Proving the ground-state spin of a seven-site cluster with nine bonds as a site energy varies

The seven sites have one orbital each, and the nine bonds are 1–2–3–4, 1–3, 1–6, 1–7, 2–4, 2–5 and 3–5. The Hamiltonian is H = −t Σ hᵢⱼ + U Σ nᵢ↑nᵢ↓, where hᵢⱼ = Σσ (c†ᵢσ cⱼσ + h.c.) hops along a bond. Here t = 1 and U = 4, so energies are in units of t.

Let H(λ) be this Hamiltonian with the energy of sites 6 and 7 raised by λ. E(S) is the finite model's lowest energy with nine electrons and total spin S. Which spin is lowest at each point of 1 ≤ λ ≤ 5?

Lower bounds are rounded down, intervals where the spin is proved are rounded inwards, and those that contain a crossing outwards. Percentages come from the printed intervals.

Values on a grid prove nothing in between, but each E is a minimum of functions linear in λ, and so is concave. It therefore lies above the chord through any two lower bounds, between their points, and below the straight line ⟨H(λ)⟩ of any one trial state, whose slope is that state's occupation of the shifted sites. The lower bounds below come from verified Cholesky factorizations (the numbers of multiplets are 490 for S = 1/2 and 224 for S = 3/2; 0.6 s in all), and the lines from the lowest state at each point, rounded upwards.

λ | E(1/2) ≥ | line above E(1/2) | E(3/2) ≥ | line above E(3/2) | other spins ≥
1 | 5.0254 | 2.6047 + 2.4209λ | 5.1716 | 3.0069 + 2.1648λ | 6.1591
1.6 | 6.4300 | 2.8012 + 2.2681λ | 6.4418 | 3.1263 + 2.0723λ | 7.5220
1.66 | 6.5657 | 2.8222 + 2.2552λ | 6.5659 | 3.1402 + 2.0638λ | 7.6556
2 | 7.3209 | 2.9422 + 2.1895λ | 7.2595 | 3.2265 + 2.0166λ | 8.4051
3 | 9.2463 | 4.1797 + 1.6889λ | 9.2034 | 3.6075 + 1.8654λ | 10.5520
3.25 | 9.6631 | 4.3161 + 1.6453λ | 9.6642 | 3.7482 + 1.8204λ | 11.0791
3.4 | 9.9078 | 4.4061 + 1.6182λ | 9.9351 | 3.8436 + 1.7917λ | 11.3939
4 | 10.8455 | 4.8173 + 1.5071λ | 10.9734 | 4.3053 + 1.6671λ | 12.6447
5 | 12.2147 | 8.9724 + 0.6485λ | 12.5332 | 5.2489 + 1.4569λ | 14.7070

The lines above E(1/2) from λ = 4 and 5 meet at λ ≈ 4.83939, at a height of 12.1107. The nearest rival chord, under E(3/2), is at 12.2827 there and clears both ends too, so S = 1/2 on that whole interval. Between λ = 4 and 3.4, the chord under E(3/2) minus the line 4.8173 + 1.5071λ above E(1/2) goes from 0.1277 to −0.00634, which gives S = 1/2 from 4 down to 3.429. Between λ = 2 and 1.66, the chord under E(1/2) minus the line 3.2265 + 2.0166λ above E(3/2) goes from 0.0612 to −0.008356, which gives S = 3/2 from 2 down to 1.701. The points were chosen one at a time, each near the middle of a long stretch that was still open. Using every interval's chords and the lines from its two ends, they decide this much:

point added | proved | share of the range left open
1 and 5 | S = 1/2 on (1, 1.25) and (4.74, 5) | 87%
3 | S = 1/2 on (1, 1.36) and (4.69, 5); S = 3/2 on (2.83, 3.11) | 76%
4 | S = 1/2 on (1, 1.36) and (3.52, 5); S = 3/2 on (2.83, 3.16) | 46%
2 | S = 1/2 on (1, 1.43) and (3.52, 5); S = 3/2 on (1.79, 3.16) | 18%
3.4 | S = 1/2 on (1, 1.43) and (3.28, 5); S = 3/2 on (1.79, 3.2) | 11%
1.6 | S = 1/2 on (1, 1.65) and (3.28, 5); S = 3/2 on (1.68, 3.2) | 2.8%
3.25 | S = 1/2 on (1, 1.651) and (3.246, 5); S = 3/2 on (1.678, 3.24) | 0.83%
1.66 | S = 1/2 on (1, 1.6603) and (3.2456, 5); S = 3/2 on (1.6626, 3.2408) | 0.18%

The doublet and the quartet cross somewhere in 1.6603 ≤ λ ≤ 1.6626. At λ = 1.66 their lines' slopes are 2.2552 and 2.0638, so raising λ favours the quartet. The quartet and the doublet cross somewhere in 3.2408 ≤ λ ≤ 3.2456. At λ = 3.25 their lines' slopes are 1.8204 and 1.6453, so raising λ favours the doublet.